The mixture A₃B₃ in a one-dimensional trap, with contact forces

Three bosons A of mass 2 and three bosons B of mass 3 move in ℝ, each with p²/2m + ½mx² (ħ = ω = 1). A pair at distance r has V = δ(r) for AA, V = −δ(r) for AB and V = δ(r) for BB. E is the ground-state energy.

Bounds, including those on the pairs' levels, are rounded outwards (lower ones down, upper ones up). The gap and percentages come from the printed numbers.

The total mass is 6 + 9 = 15. Post's identity makes H − 1/2 a sum of pair terms ½wp² + ½kr² + V, with k = mm′/15 and w = (m + m′)²/(15mm′). For gδ(r) the lowest level is η√(wk), where 2Γ(¾ − η/2)/Γ(¼ − η/2) = −γ and γ = g/(w³k)^¼.
pair | number | k | w | √(wk) | γ | η | level ≥
AA | 3 | 4/15 | 4/15 | 0.26667 | 3.750 | 1.23961 | 0.3305
AB | 9 | 2/5 | 5/18 | 0.33333 | −3.286335 | −5.37718 | −1.7924
BB | 3 | 3/5 | 4/15 | 0.4000 | 3.062 | 1.1937 | 0.4774
So E ≥ 0.5 + 3 × 0.3305 − 9 × 1.7924 + 3 × 0.4774 = −13.2079.

The internal kinetic energy of A₃ and B₃ can be reshared, since any normalized mix of pᵢ − P/N, pⱼ − P′/N′ and two species' relative momentum is conjugate to r, with P and P′ their total momenta. A share s from N bosons of total mass M gives like pairs w = 4s/M, and n unlike pairs √w = Σ√(s(N − 1)²/Mn) + √((M + M′)²/15MM′n). A gives 0.037 (was 2/5) to AA and 0.963 (was 3/5) to AB; B gives 0.927 (was 2/5) to AB and 0.073 (was 3/5) to BB (40 ms to optimize).
pair | w, rounded down | √(wk) | γ | η | level ≥
AA | 0.037 × 2/3 ≥ 0.024666 | 0.08110 | 22.36 | 1.4504 | 0.1176
AB | [√(0.963 × 2/27) + √(0.927 × 4/81) + √(5/162)]² ≥ 0.43128 | 0.415346 | −2.362738 | −2.748527 | −1.1416
BB | 0.073 × 4/9 ≥ 0.032444 | 0.1395 | 14.863 | 1.4262 | 0.1989
Now E ≥ 0.5 + 3 × 0.1176 − 9 × 1.1416 + 3 × 0.1989 = −8.8249.

From above take exp(−½Σar²), with a = −0.155 for AA, 1.26 for AB and 0.00808 for BB. A pair has ⟨r²⟩ = (1/2)R and ⟨δ⟩ = 1/√(πR), where R is its resistance in a network of conductances a. Modes within A have stiffness −3 × 0.155 + 3 × 1.26 = 3.315 and within B have stiffness 3 × 1.26 + 3 × 0.00808 = 3.80424. Energies are rounded up.
pair | R | (1/4)a(1/m + 1/m′) | (1/4)kR | ⟨V⟩ | all such pairs
AA | 2/3.315 ≈ 0.6033 | −0.0387 | 0.0403 | 0.7264 | 2.1840
AB | (2/3)/3.315 + (2/3)/3.80424 + 1/11.34 ≈ 0.46453 | 0.2625 | 0.0465 | −0.8277 | −4.6683
BB | 2/3.80424 ≈ 0.5257 | 0.0014 | 0.0789 | 0.7782 | 2.5755
With the centre of mass, E ≤ 0.5912.

So −8.8249 ≤ E ≤ 0.5912. The gap 9.4161 is 78% of the trial state's Σ|⟨V⟩| = 12.0, and resharing closed 32% of Post's. Gaussians of the unrounded widths overshoot the reshared levels by totals of 1.9780 for AA, 5.3325 for AB and 2.0209 for BB, leaving 0.0847 for the trial state's extra kinetic energy and rounding. Attraction wins, as E is below the free 3. Without the trap this state has internal energy −0.684 or less, so some of the atoms bind by themselves.

Changing only AB gives:
V for AB | A's share to AB | Post | reshared | upper
δ(r) | 0.58 | 6.554 | 6.554 | 10.013
−0.5δ(r) | 0.83 | −0.887 | −0.334 | 3.727
−2δ(r) | 0.997 | −61.860 | −39.392 | −11.425